Choosing moments to bound the energy of a seven-site cluster with eight bonds in the attractive Hubbard model

The seven sites have one orbital each, and the eight bonds are 1–2–…–7, 1–6 and 2–7. The Hamiltonian is H = −t Σ hᵢⱼ + U Σ nᵢ↑nᵢ↓, where hᵢⱼ = Σσ (c†ᵢσ cⱼσ + h.c.) hops along a bond. Here t = 1 and U = −6, so energies are in units of t.

E₀ is the lowest energy of this finite lattice model with six electrons. Which of 10 families of constraints raise a lower bound on it most cheaply?

Bounds are rounded outwards (lower ones down, upper ones up). Unless stated otherwise, gaps and percentages come from the printed numbers.

The one-electron levels are ±2.3583, ±1.1994, ±1 and 0, so six free electrons close a shell below a gap of 1.0000, at a total of −9.12. With the interaction, the best determinant found gives E₀ ≤ −20.5388, and a Lanczos vector of spin 0 over 1225 determinants gives E₀ ≤ −21.1818. Their difference, 0.6430, serves as the correlation energy.

A ground state makes the matrix ⟨A†B⟩ positive semidefinite for A, B in any list of operators, and has ⟨A†(Σnᵢ − 6)⟩ = 0, so the least ⟨H⟩ under these conditions is a lower bound. The first list has 1, cᵢσ, nᵢ, nᵢ↑nᵢ↓, cᵢ↑cᵢ↓, the spins Sᵢ and their adjoints. Averaging over spin rotations and the four permutations of the sites that preserve H leaves 75 unknown moments, and the bound is −27.1153, which up to rounding is the free value plus U for three pairs. No state has the optimal moments found. They make site 4 empty, single and double with probabilities p₀ = 0.500, p₁ = 0.000 and p₂ = 0.500, for which Cauchy–Schwarz limits √(⟨h₃₄⟩² + ⟨h₄₅⟩²) to √(8p₁)(√p₀ + √p₂) = 0.00, yet they have √(1.357² + 1.357²) = 1.92.

At site 2 the equations of motion are
  [c₂↑, H] = −c₁↑ − c₃↑ − c₇↑ − 6n₂↓c₂↑,
  [n₂↓c₂↑, H] = −6n₂↓c₂↑ − (n₂↓c₁↑ − S⁻₂c₁↓ + c†₁↓c₂↑c₂↓) − (n₂↓c₃↑ − S⁻₂c₃↓ + c†₃↓c₂↑c₂↓) − (n₂↓c₇↑ − S⁻₂c₇↓ + c†₇↓c₂↑c₂↓).
They suggest some of these 10 candidates, each taken together with adjoints, spin-rotated images and i ↔ j:
- Hubbard operators: nᵢ↓cᵢ↑ on the 7 sites
- bond hops: c†ᵢσ cⱼσ′ on the 8 bonds
- spin-dressed electrons: Sᶻᵢcⱼ↑ + S⁻ᵢcⱼ↓ on the 8 bonds
- pair-dressed holes: c†ⱼ↓cᵢ↑cᵢ↓ on the 8 bonds
- spin twists: Sᵢ×Sⱼ on the 8 bonds
- distant spin dressings: Sᶻᵢcₖ↑ + S⁻ᵢcₖ↓ on the 9 pairs i, k two bonds apart
- distant charge dressings: nᵢcₖ↑ on the 9 pairs i, k two bonds apart
- three-site density matrices: ρ ⪰ 0 on the 11 connected triples
- four-site density matrices: ρ ⪰ 0 on the 13 connected sets of four
- stationarity conditions: ⟨[H, A†B]⟩ = 0, true of any eigenstate, for A and B of the form cᵢ↑ or nᵢ↓cᵢ↑

Each round tries every candidate left. The table gives the share of the remaining gap that it closes, and in brackets the moments that it adds. Of those that close at least 2% and a third of the round's largest share, the best per added moment is kept. A row ends when its family is kept. We stop after six rounds. Figures for sets whose bounds aren't printed use unrounded values.

candidate | round 1 | round 2 | round 3 | round 4 | round 5 | round 6
Hubbard operators | 88% (27)
bond hops | 78% (83) | 0% (77) | 19% (41) | 4% (41) | 0.4% (41) | 4% (8)
spin-dressed electrons | 54% (72) | 15% (89) | 42% (46)
pair-dressed holes | 0% (67) | 15% (87) | 35% (46) | 32% (84)
spin twists | 0% (11) | 0% (11) | 9% (6) | 0% (6) | 0% (6) | 0.2% (2)
distant spin dressings | 9% (84) | 11% (92) | 15% (78) | 18% (132) | 13% (167) | 9% (87)
distant charge dressings | <0.1% (80) | 13% (88) | 10% (74) | 8% (125) | 15% (170) | 12% (85)
three-site density matrices | 81% (283) | 30% (262)
four-site density matrices | 98% (3073) | 87% (3046) | 81% (2784) | 72% (2745) | 68% (2680)
stationarity conditions | 0% (31) | 0.1% (23) | 3% (14) | 4% (14) | 3% (14) | 6% (0)

round | added | moments | largest block | seconds for the kept set | E₀ ≥ | gap/correlation energy
1 | Hubbard operators | 102 | 8 | 0.04 | −21.8790 | 108%
2 | three-site density matrices | 364 | 8 | 0.2 | −21.6678 | 76%
3 | spin-dressed electrons | 410 | 14 | 0.3 | −21.4631 | 44%
4 | pair-dressed holes | 494 | 20 | 0.2 | −21.3720 | 30%
5 | four-site density matrices | 3174 | 20 | 16 | −21.2425 | 9.4%
6 | stationarity conditions | 3174 | 20 | 21 | −21.2387 | 8.8%

The pair-dressed holes work together with the Hubbard operators: they raise the bound by under 0.001 in round 1, but by 0.105 in round 2. Once the Hubbard operators are in, the gain from four-site density matrices falls from 5.820 to 0.606. Leaving one family out of the final set multiplies its gap by 1.55 (Hubbard operators), 1.00 (three-site density matrices), 1.15 (spin-dressed electrons), 1.22 (pair-dressed holes), 3.3 (four-site density matrices) and 1.07 (stationarity conditions).

Here are some uncertified moments of the optima found, beside the symmetry-averaged trial state's. Spin correlations are left out where the energy needn't fix them yet.

moment | round 1 | round 2 | round 6 | trial state
⟨n₁⟩ | 0.675 | 0.589 | 0.463 | 0.425
⟨n₂⟩ | 1.004 | 1.048 | 1.203 | 1.253
⟨n₃⟩ | 0.841 | 0.877 | 0.764 | 0.729
⟨n₄⟩ | 0.958 | 0.972 | 1.140 | 1.186
⟨n₁↑n₁↓⟩ | 0.290 | 0.241 | 0.182 | 0.163
⟨n₂↑n₂↓⟩ | 0.425 | 0.452 | 0.526 | 0.551
⟨n₃↑n₃↓⟩ | 0.361 | 0.374 | 0.319 | 0.302
⟨n₄↑n₄↓⟩ | 0.418 | 0.424 | 0.505 | 0.528
⟨h₁₂⟩ | 0.743 | 0.702 | 0.657 | 0.653
⟨h₂₃⟩ | 0.850 | 0.882 | 0.794 | 0.774
⟨h₃₄⟩ | 0.891 | 0.873 | 0.832 | 0.833
⟨S₁·S₂⟩ | – | −0.039 | −0.032 | −0.032
⟨S₂·S₃⟩ | – | −0.049 | −0.041 | −0.040
⟨S₃·S₄⟩ | – | −0.046 | −0.044 | −0.044

The mean occupations per one-electron orbital, each rounded on its own, are:

level | round 1 | round 2 | round 6 | trial state
−2.3583 | 1.786 | 1.772 | 1.698 | 1.691
−1.1994 | 1.471 | 1.460 | 1.483 | 1.493
−1.0000 | 1.427 | 1.484 | 1.486 | 1.486
0.0000 | 0.566 | 0.451 | 0.313 | 0.269
1.0000 | 0.358 | 0.363 | 0.439 | 0.467
1.1994 | 0.289 | 0.323 | 0.359 | 0.371
2.3583 | 0.103 | 0.146 | 0.221 | 0.223

With the multipliers checked in interval arithmetic, the families kept give −21.2387 ≤ E₀ ≤ −21.1818. For other values of U, here is the bracket with the first list and Hubbard operators, and the share of it that one more family closes. Families that would need 1800 moments or more in the original model are left out.

U | −8 | −2 | 1 | 2 | 4 | 8 | 16
E₀ ≤ | −26.485 | −12.292 | −7.847 | −6.796 | −5.315 | −3.972 | −3.125
E₀ ≥ | −27.159 | −12.535 | −7.934 | −7.177 | −6.316 | −5.388 | −4.662
bond hops | 0% | 0% | 4% | 7% | 1% | <0.1% | 0%
spin-dressed electrons | 13% | 32% | 64% | 69% | 54% | 48% | 50%
pair-dressed holes | 16% | 17% | 8% | 4% | 2% | 1% | 1%
spin twists | 0% | 0% | 0% | 0% | 0% | 0% | 0%
distant spin dressings | 7% | 29% | 46% | 46% | 35% | 30% | 30%
distant charge dressings | 11% | 30% | 32% | 16% | 10% | 9% | 10%
three-site density matrices | 33% | 29% | 22% | 42% | 45% | 52% | 66%
stationarity conditions | 0.1% | 0.3% | 1% | 2% | 1% | 0.3% | 0.2%